Sharing the kinetic energy among the terms of the potential −0.5/r^(3/2) + 10r⁴ + r⁶ in two dimensions

In the continuum in two dimensions, H = −∇² + V(r) (ħ = 1, mass ½), with V(r) = −0.5/r^(3/2) + 10r⁴ + r⁶. Bound the lowest level E for |m| = 1, |m| = 2 and |m| = 4 by splitting H into three one-term problems. Errors, in brackets, are relative to the kinetic energy.

Bounds are rounded outwards (lower ones down, upper ones up), and the scaled levels ε are rounded down. Errors come from the printed numbers.

Give each term a share x of T = −∇². The lowest level of a sum is at least the sum of the lowest levels, which by scaling are 0.0625ε/x³ for −0.5/r^(3/2), 10^(1/3) x^(2/3) ε for 10r⁴ and x^(3/4) ε for r⁶. Each ε is the level for coefficients of unit size. It depends on λ, where the centrifugal term is (λ² − ¼)/r². Validated node counts bound ε from below. The best shares make ⟨T⟩ equal in the pieces' own ground states. Next, λ²/r² can have its own shares y, so that a piece's kinetic part is proportional to x(−d²/dr² − 1/(4r²)) + yλ²/r², and its own λ is λ√(y/x). The best y make the pieces agree on ⟨1/r²⟩ too. Moments are uncertified, as is a piece's slack, which is its energy in the true state minus its lowest level. Errors are measured from the middle of the true level's interval.

For |m| = 1, λ = 1, and the true level has 10.7053 < E < 10.7054, ⟨T⟩ ≈ 8.42 and ⟨1/r²⟩ ≈ 4.07. With ε = −0.0178006, 5.39422 and 6.29849, equal shares give −0.030 + 5.587 + 2.763, or E ≥ 8.32 (28%), and ⟨T⟩ ≈ 0.270, 11.2 and 6.22. Shares 0.141, 0.7627 and 0.0963 give −0.397 + 9.701 + 1.089, or E ≥ 10.39 (3.7%), with ⟨T⟩ ≈ 8.44, 8.48 and 8.48, and ⟨1/r²⟩ ≈ 6.31, 3.91 and 3.71. With both kinds of share:
term | x | y | own λ | ε | level | ⟨1/r²⟩ | share of slack
−0.5/r^(3/2) | 0.023 | 0.218 | 3.0787 | −0.0000649048 | −0.3334 | 4.12 | 82%
10r⁴ | 0.857 | 0.7001 | 0.90384 | 5.07773 | 9.8701 | 4.10 | 3%
r⁶ | 0.12 | 0.0819 | 0.82614 | 5.59244 | 1.1402 | 4.10 | 15%
This sums to E ≥ 10.676 (0.35%), so y removes 91% of the error. The radial function r exp(−½(r/b)²) has ⟨H⟩ ≈ 2/b² − 0.453201/b^(3/2) + 60b⁴ + 24b⁶. At b = 0.484 that is 8.5377 − 1.3459 + 3.2926 + 0.3085, so E ≤ 10.793 (1.0%). The radial function r exp(−½(r/b)^2.3) has ⟨H⟩ ≈ 2.56709/b² − 0.521877/b^(3/2) + 35.3996b⁴ + 10.3021b⁶. At b = 0.552 that is 8.4249 − 1.2725 + 3.2867 + 0.2914, so E ≤ 10.731 (0.30%).

For |m| = 2, λ = 2, and the true level has 19.03751 < E < 19.03752, ⟨T⟩ ≈ 13.7 and ⟨1/r²⟩ ≈ 2.16. With ε = −0.000628446, 8.92808 and 10.8219, equal shares give −0.001 + 9.25 + 4.75, or E ≥ 13.9 (38%), and ⟨T⟩ ≈ 0.00954, 18.5 and 10.7. Shares 0.0542, 0.8218 and 0.124 give −0.247 + 16.876 + 2.261, or E ≥ 18.89 (1.1%), with ⟨T⟩ ≈ 13.7, 13.7 and 13.7, and ⟨1/r²⟩ ≈ 2.91, 2.15 and 2.06. With both kinds of share:
term | x | y | own λ | ε | level | ⟨1/r²⟩
−0.5/r^(3/2) | 0.0064 | 0.0707 | 6.6474 | −0.000000897077 | −0.21388 | 2.16
10r⁴ | 0.8436 | 0.8143 | 1.9650 | 8.79736 | 16.92168 | 2.16
r⁶ | 0.15 | 0.115 | 1.7512 | 9.62659 | 2.32028 | 2.16
This sums to E ≥ 19.0280 (0.069%), so y removes 94% of the error. The radial function r² exp(−½(r/b)^2.4) has ⟨H⟩ ≈ 4.346193/b² − 0.358616/b^(3/2) + 55.8627b⁴ + 18.0541b⁶. At b = 0.564 that is 13.66315 − 0.84666 + 5.65247 + 0.58110, so E ≤ 19.051 (0.098%).

For |m| = 4, λ = 4, and the true level has 37.73118 < E < 37.73119, ⟨T⟩ ≈ 26.1 and ⟨1/r²⟩ ≈ 1.25. With ε = −0.0000155487, 17.0776 and 21.9019, equal shares give −0.00003 + 17.69 + 9.61, or E ≥ 27.2 (40%), and ⟨T⟩ ≈ 0.000236, 35.4 and 21.6. Shares 0.0183, 0.8257 and 0.156 give −0.1586 + 32.3823 + 5.4366, or E ≥ 37.660 (0.27%), with ⟨T⟩ ≈ 26.0, 26.1 and 26.1, and ⟨1/r²⟩ ≈ 1.49, 1.26 and 1.22. With both kinds of share:
term | x | y | own λ | ε | level | ⟨1/r²⟩
−0.5/r^(3/2) | 0.0018 | 0.0212 | 13.728 | −0.0000000135354 | −0.14506 | 1.25
10r⁴ | 0.8182 | 0.8308 | 4.0307 | 17.2121 | 32.43945 | 1.25
r⁶ | 0.18 | 0.148 | 3.6271 | 19.6511 | 5.43052 | 1.25
This sums to E ≥ 37.7249 (0.024%), so y removes 91% of the error. The radial function r⁴ exp(−½(r/b)^2.5) has ⟨H⟩ ≈ 8.48388/b² − 0.248434/b^(3/2) + 102.5899b⁴ + 40.13896b⁶. At b = 0.57 that is 26.11228 − 0.57730 + 10.82939 + 1.37662, so E ≤ 37.7410 (0.038%).